Is there a gap in a chain of 3 species with biased exchange?

Each site of an infinite chain has the states |0⟩, |1⟩, |2⟩, and H = Σhᵢ, where hᵢ acts on 2 consecutive sites as P₁ + P₂ + (1/2)P₃, with orthogonal projectors on
P₁: |01⟩ − 4|10⟩
P₂: |02⟩ − 3|20⟩
P₃: |11⟩
Bound Δ, the infimum of the positive spectrum over all finite defects and domain walls between zero-energy states.

All bounds are rounded outwards (lower ones down, upper ones up). The percentage after “at least” comes from the printed bounds, and is rounded down.

The moves conserve the counts N(1) and N(2). Up to period 3, the repeating patterns on which no term acts are 0, 2, 12 and 122.

Upper bounds. H maps a finite defect in such patterns only to other shapes and positions of it, and any positive level among these is at least Δ (z is the Bloch phase per step, tried at ±1). A search of hundreds of defects for low levels gave these examples:
- …000 1 000… only hops, in steps of 1. On it 17H = 17 − 4z − 4z⁻¹. At z = 1 this is 9/17.
- …1212 0 1212… and …2121 0 2121… form a closed class, which travels in steps of 2. On it 170H = [[163,−51−40z⁻¹], [−51−40z,177]]. At z = 1 the lowest level is (170 − 7√170)/170 ≤ 0.4632.
- …000 2 000… only hops, in steps of 1. On it 10H = 10 − 3z − 3z⁻¹. At z = 1 this is 2/5.

On 3 sites, h₁+h₂ splits the strings on which it acts into connected classes:
001 010 100: [[1,−4,0], [−4,17,−4], [0,−4,16]]/17, eigenvalues 0, 13/17, 21/17
002 020 200 (and 1 more with this spectrum): [[1,−3,0], [−3,10,−3], [0,−3,9]]/10, eigenvalues 0, 7/10, 13/10
011 101 110: [[19,−8,0], [−8,34,−8], [0,−8,49]]/34, characteristic polynomial (x − 1)(1156x² − 2312x + 803), eigenvalues (34 − √353)/34, 1, (34 + √353)/34
012 102 120: [[10,−40,0], [−40,177,−51], [0,−51,153]]/170, characteristic polynomial x(85x² − 170x + 77), eigenvalues 0, (85 − 2√170)/85, (85 + 2√170)/85
021 201 210: [[17,−51,0], [−51,163,−40], [0,−40,160]]/170, characteristic polynomial x(170x² − 340x + 161), eigenvalues 0, 0.770, 1.23
111: 1
112 (and 1 more with this spectrum): 1/2

Lower bounds. Let εₘ be the least nonzero level of m consecutive terms with open ends. Terms more than 1 apart commute, so their products are ≥ 0, and ‖h‖ ≤ 1. Squaring the block and adding its translates, as Knabe did, then gives Δ ≥ (mεₘ − 1)/(m − 1). Gosset and Mozgunov's weights j(m + 1 − j) on the terms give (ε₇ − 1/12) at m = 7. A semidefinite program also finds a γ for which H² − γH splits into positive m-term pieces and positive distant products, so Δ ≥ γ.
m | largest matrix | εₘ ≥ | in the class of | Knabe | Gosset–Mozgunov | unknowns in the program | γ | seconds
2 | 3 | 0.4474 | 011 | none | none | 3 | 0.399999 | 0.03
3 | 6 | 0.4369 | 0011 | 0.155 | 0.190 | – | not run | 0.01
4 | 10 | 0.4343 | 00011 | 0.245 | 0.278 | – | not run | 0.03
5 | 20 | 0.4336 | 000011 | 0.292 | 0.318 | – | not run | 0.07
6 | 35 | 0.4334 | 0000011 | 0.320 | 0.338 | – | not run | 0.2
7 | 70 | 0.4333 | 00000011 | 0.338 | 0.349 | – | not run | 0.6

A short certificate, checked exactly, is M = {h₁,h₂} + ΣᵢΣ_P aᵢ(P) g(P) Pᵢ ≥ 0, where h = Σg(P) P:
projector | g | a₁, a₂ | g − Σa
P₁ | 1 | 1/3, 4/15 | 2/5
P₂ | 1 | 3/10, 3/10 | 2/5
P₃ | 1/2 | 0, 1/10 | 2/5
The anticommutators have total weight 1 at distance 1, as in H², and farther terms commute and have products ≥ 0. So the translates of M add up to at most H² − (2/5)H, and Δ ≥ 2/5. On each class of connected states on which a term acts, M is
001 010 100: [[68,−332,240], [−332,1653,−1300], [240,−1300,1360]]/4335, eigenvalues 0, 0.0478, 0.663
002 020 200 (and 1 more with this spectrum): [[3,−12,9], [−12,48,−36], [9,−36,27]]/100, eigenvalues 0 (×2), 39/50
011 101 110: [[2227,−3640,960], [−3640,7632,−6968], [960,−6968,20672]]/17340, eigenvalues 0.00407, 0.375, 1.38
012 102 120: [[100,−520,360], [−520,2713,−1899], [360,−1899,1377]]/5100, characteristic polynomial x(43350x² − 35615x + 231), eigenvalues 0, 0.00654, 0.815
021 201 210: [[153,−549,360], [−549,1997,−1400], [360,−1400,1280]]/5100, eigenvalues 0, 0.0405, 0.632
111: 11/20
112: 0
211: 1/20

The certificate meets the last defect's level, so Δ = 2/5 exactly. The level ε₇ exceeds Δ by at least 8.3%.